Building the Kantorovich potential of three dipoles on 8 sites of a square lattice

A finite lattice model has three dipoles, at most one per site. The sites are A (1,0), B (0,1), C (1,1), D (2,1), E (0,2), F (1,2), G (2,2), H (1,3):

    A
  B C D
  E F G
    H

The dipolar pair energy 200/r³ is rounded to w = 200, 71, 25, 18, 7 at squared distances r² = 1, 2, 4, 5, 9. The mean occupations are ρ = A 0.95, B 0.4, C 0.55, D 0.4, E 0.2, F 0.2, G 0.2, H 0.1. A plan is a mixture of configurations (lists of occupied sites) with these means, and V is the least mean repulsion of any plan. No quantum state with these occupations has less.

The pair energies are
   B   C   D   E   F   G   H
A 71 200  71  18  25  18   7
B    200  25 200  71  18  18
C        200  71 200  71  25
D             18  71 200  18
E                200  25  71
F                    200 200
G                         71

Given any potential u on the sites, call a configuration's repulsion minus its sum of u its net energy. If c is the lowest of the 56 net energies, averaging gives V ≥ c + Σ u_i ρ_i. Start from the potential of ρ less the one unit of charge nearest the site (its own first), rounded: u = A 170, B 127, C 331, D 127, E 61, F 131, G 61, H 27. The lowest is ACH, with c = 232 − 170 − 331 − 27 = −296, so V ≥ −296 + 498.45 = 202.45.

If every lowest configuration has at most k dipoles in a set S, but ρ(S) > k, raising u on S by δ gains δ(ρ(S) − k), until a fuller configuration ties. Each step scans many sets for an S with a large gain. It lists the configurations that are lowest, then one that ties with them soonest and its present net energy. A site written twice counts double, and is raised by 2δ.
1. S = BCDF has ρ = 1.55 but gets 1 from ACH. ABF has 2 there, at 167 − 170 − 127 − 131 = −261, so δ = 35. Now u = (170, 162, 366, 162, 61, 166, 61, 27), c = −331, V ≥ 221.7.
2. S = AEG has ρ = 1.35 but gets 1 from ABF, ACH, ADF. CEG has 2 there, at 167 − 366 − 61 − 61 = −321, so δ = 10. Now u = (180, 162, 366, 162, 71, 166, 71, 27), c = −341, V ≥ 225.2.
3. S = ABCDE has ρ = 2.5 but gets 2 from ABF, ACH, ADF, CEG. ABD has 3 there, at 167 − 180 − 162 − 162 = −337, so δ = 4. Now u = (184, 166, 370, 166, 75, 166, 71, 27), c = −349, V ≥ 227.2.
4. S = AG has ρ = 1.15 but gets 1 from ABD, ABF, ACH, ADF, CEG. ACG has 2 there, at 289 − 184 − 370 − 71 = −336, so δ = 13. Now u = (197, 166, 370, 166, 75, 166, 84, 27), c = −362, V ≥ 229.15.
5. S = AE has ρ = 1.15 but gets 1 from ABD, ABF, ACG, ACH, ADF, CEG. ACE has 2 there, at 289 − 197 − 370 − 75 = −353, so δ = 9. Now u = (206, 166, 370, 166, 84, 166, 84, 27), c = −371, V ≥ 230.5.
6. S = BCCDF has ρ = 2.1 but gets 2 from ABD, ABF, ACE, ACG, ACH, ADF, CEG. BCG has 3 there, at 289 − 166 − 370 − 84 = −331, so δ = 40. Now u = (206, 206, 450, 206, 84, 206, 84, 27), c = −451, V ≥ 234.5.
7. S = ABCCDF has ρ = 3.05 but gets at most 3 from ABD, ABF, ACE, ACG, ACH, ADF, BCG, BDF, CDE, CEG. ACF has 4 there, at 425 − 206 − 450 − 206 = −437, so δ = 14. Now u = (220, 220, 478, 220, 84, 220, 84, 27), c = −493, V ≥ 235.2.

The lowest configurations can now be mixed into ρ, and such a plan attains the bound:
probability | configuration | repulsion | sum of u
0.3 | ABD | 71 + 71 + 25 = 167 | 660
0.2 | ACG | 200 + 18 + 71 = 289 | 782
0.15 | ACE | 200 + 18 + 71 = 289 | 782
0.1 | ABF | 71 + 25 + 71 = 167 | 660
0.1 | ACH | 200 + 7 + 25 = 232 | 725
0.05 | ACF | 200 + 25 + 200 = 425 | 918
0.05 | ADF | 71 + 25 + 71 = 167 | 660
0.05 | CDE | 200 + 71 + 18 = 289 | 782
Hence V = 0.3·167 + 0.2·289 + 0.15·289 + 0.1·167 + 0.1·232 + 0.05·425 + 0.05·167 + 0.05·289 = 235.2, which is 138.03 below the mean field, Σ_{i<j} w_ij ρ_i ρ_j = 373.23. Relative to that 138.03, the gap was 24% initially, 7.2% after step 2, 4.4% after step 4 and 0.51% after step 6.